Contact wells on a line

(a) A particle on the line has H = −d²/dx² − Σgᵢδ(x − xᵢ) (ħ²/2m = 1), with g = (1/2, 2, 1/2) at the points 0, 1, 2. Enclose the lowest energy E₀.
(b) As in (a), with g = (1, 2, 1/2).
(c) As in (a), with g = (2, 2, 1/2).

Bounds are rounded outwards (lower ones down, upper ones up). Gaps and percentages come from the rounded numbers as printed.

(a) At fixed values v on the wells, the least ∫(ψ′² + κ²ψ²) is κv·Mv. A stretch of length L adds coth κL to M's diagonal at both ends and −1/sinh κL between them, and a half-line adds 1. So E₀ ≥ −κ² exactly when κM − diag g ≥ 0, and as no off-diagonal entry is positive it is enough that κ(Mv)ᵢ ≥ gᵢvᵢ for one positive v. Rational e^κ makes M rational.

κ = ln 5 gives (coth, 1/sinh) = (13/12, 5/12) for L = 1. With v = (1, 1, 1),
  (5/3) ln 5 ≥ 1/2, as (Mv)₁ = 25/12 − 5/12 = 5/3
  (4/3) ln 5 ≥ 2, as (Mv)₂ = −5/12 + 13/6 − 5/12 = 4/3
  (5/3) ln 5 ≥ 1/2, as (Mv)₃ = −5/12 + 25/12 = 5/3
so E₀ ≥ −ln²5 > −2.591.

κ = ln 3 gives (coth, 1/sinh) = (5/4, 3/4) for L = 1. With v = (3, 7, 3),
  (3/2) ln 3 ≥ 3/2, as (Mv)₁ = 27/4 − 21/4 = 3/2
  13 ln 3 ≥ 14, as (Mv)₂ = −9/4 + 35/2 − 9/4 = 13
  (3/2) ln 3 ≥ 3/2, as (Mv)₃ = −21/4 + 27/4 = 3/2
so E₀ ≥ −ln²3 > −1.207.

κ = ln(11/4) gives (coth, 1/sinh) = (137/105, 88/105) for L = 1. Then v = (1, 2, 1) has Mv = (22/35, 124/35, 22/35), and κv·Mv = (22/35 + 248/35 + 22/35) ln(11/4) < 1/2 + 8 + 1/2 = Σgv². So E₀ ≤ −ln²(11/4) < −1.023.

So −1.207 ≤ E₀ ≤ −1.023, a gap of 16% of |E₀|. Numerically (uncertified) E₀ ≈ −1.1525. On the same scale the lower bounds −2.591 and −1.207 miss it by 125% and 4.7%, and the upper by 11%.

(b) κ = ln 5 gives (coth, 1/sinh) = (13/12, 5/12) for L = 1. With v = (1, 1, 1),
  (5/3) ln 5 ≥ 1, as (Mv)₁ = 25/12 − 5/12 = 5/3
  (4/3) ln 5 ≥ 2, as (Mv)₂ = −5/12 + 13/6 − 5/12 = 4/3
  (5/3) ln 5 ≥ 1/2, as (Mv)₃ = −5/12 + 25/12 = 5/3
so E₀ ≥ −ln²5 > −2.591.

κ = ln(10/3) gives (coth, 1/sinh) = (109/91, 60/91) for L = 1. With v = (1, 2, 1),
  (80/91) ln(10/3) ≥ 1, as (Mv)₁ = 200/91 − 120/91 = 80/91
  (316/91) ln(10/3) ≥ 4, as (Mv)₂ = −60/91 + 436/91 − 60/91 = 316/91
  (80/91) ln(10/3) ≥ 1/2, as (Mv)₃ = −120/91 + 200/91 = 80/91
so E₀ ≥ −ln²(10/3) > −1.450.

κ = ln 3 gives (coth, 1/sinh) = (5/4, 3/4) for L = 1. Then v = (1, 2, 1) has Mv = (3/4, 7/2, 3/4), and κv·Mv = (3/4 + 7 + 3/4) ln 3 < 1 + 8 + 1/2 = Σgv². So E₀ ≤ −ln²3 < −1.206.

So −1.450 ≤ E₀ ≤ −1.206, a gap of 19% of |E₀|. Numerically (uncertified) E₀ ≈ −1.2575. On the same scale the lower bounds −2.591 and −1.450 miss it by 106% and 15%, and the upper by 4.1%.

(c) κ = ln 5 gives (coth, 1/sinh) = (13/12, 5/12) for L = 1. With v = (1, 1, 1),
  (5/3) ln 5 ≥ 2, as (Mv)₁ = 25/12 − 5/12 = 5/3
  (4/3) ln 5 ≥ 2, as (Mv)₂ = −5/12 + 13/6 − 5/12 = 4/3
  (5/3) ln 5 ≥ 1/2, as (Mv)₃ = −5/12 + 25/12 = 5/3
so E₀ ≥ −ln²5 > −2.591.

κ = ln(11/3) gives (coth, 1/sinh) = (65/56, 33/56) for L = 1. With v = (19, 20, 7),
  (1639/56) ln(11/3) ≥ 38, as (Mv)₁ = 2299/56 − 165/14 = 1639/56
  (871/28) ln(11/3) ≥ 40, as (Mv)₂ = −627/56 + 325/7 − 33/8 = 871/28
  (187/56) ln(11/3) ≥ 7/2, as (Mv)₃ = −165/14 + 121/8 = 187/56
so E₀ ≥ −ln²(11/3) > −1.689.

κ = ln(7/2) gives (coth, 1/sinh) = (53/45, 28/45) for L = 1. Then v = (2, 2, 1) has Mv = (28/9, 128/45, 14/15), and κv·Mv = (56/9 + 256/45 + 14/15) ln(7/2) < 8 + 8 + 1/2 = Σgv². So E₀ ≤ −ln²(7/2) < −1.569.

So −1.689 ≤ E₀ ≤ −1.569, a gap of 7.2% of |E₀|. Numerically (uncertified) E₀ ≈ −1.6645. On the same scale the lower bounds −2.591 and −1.689 miss it by 56% and 1.5%, and the upper by 5.7%.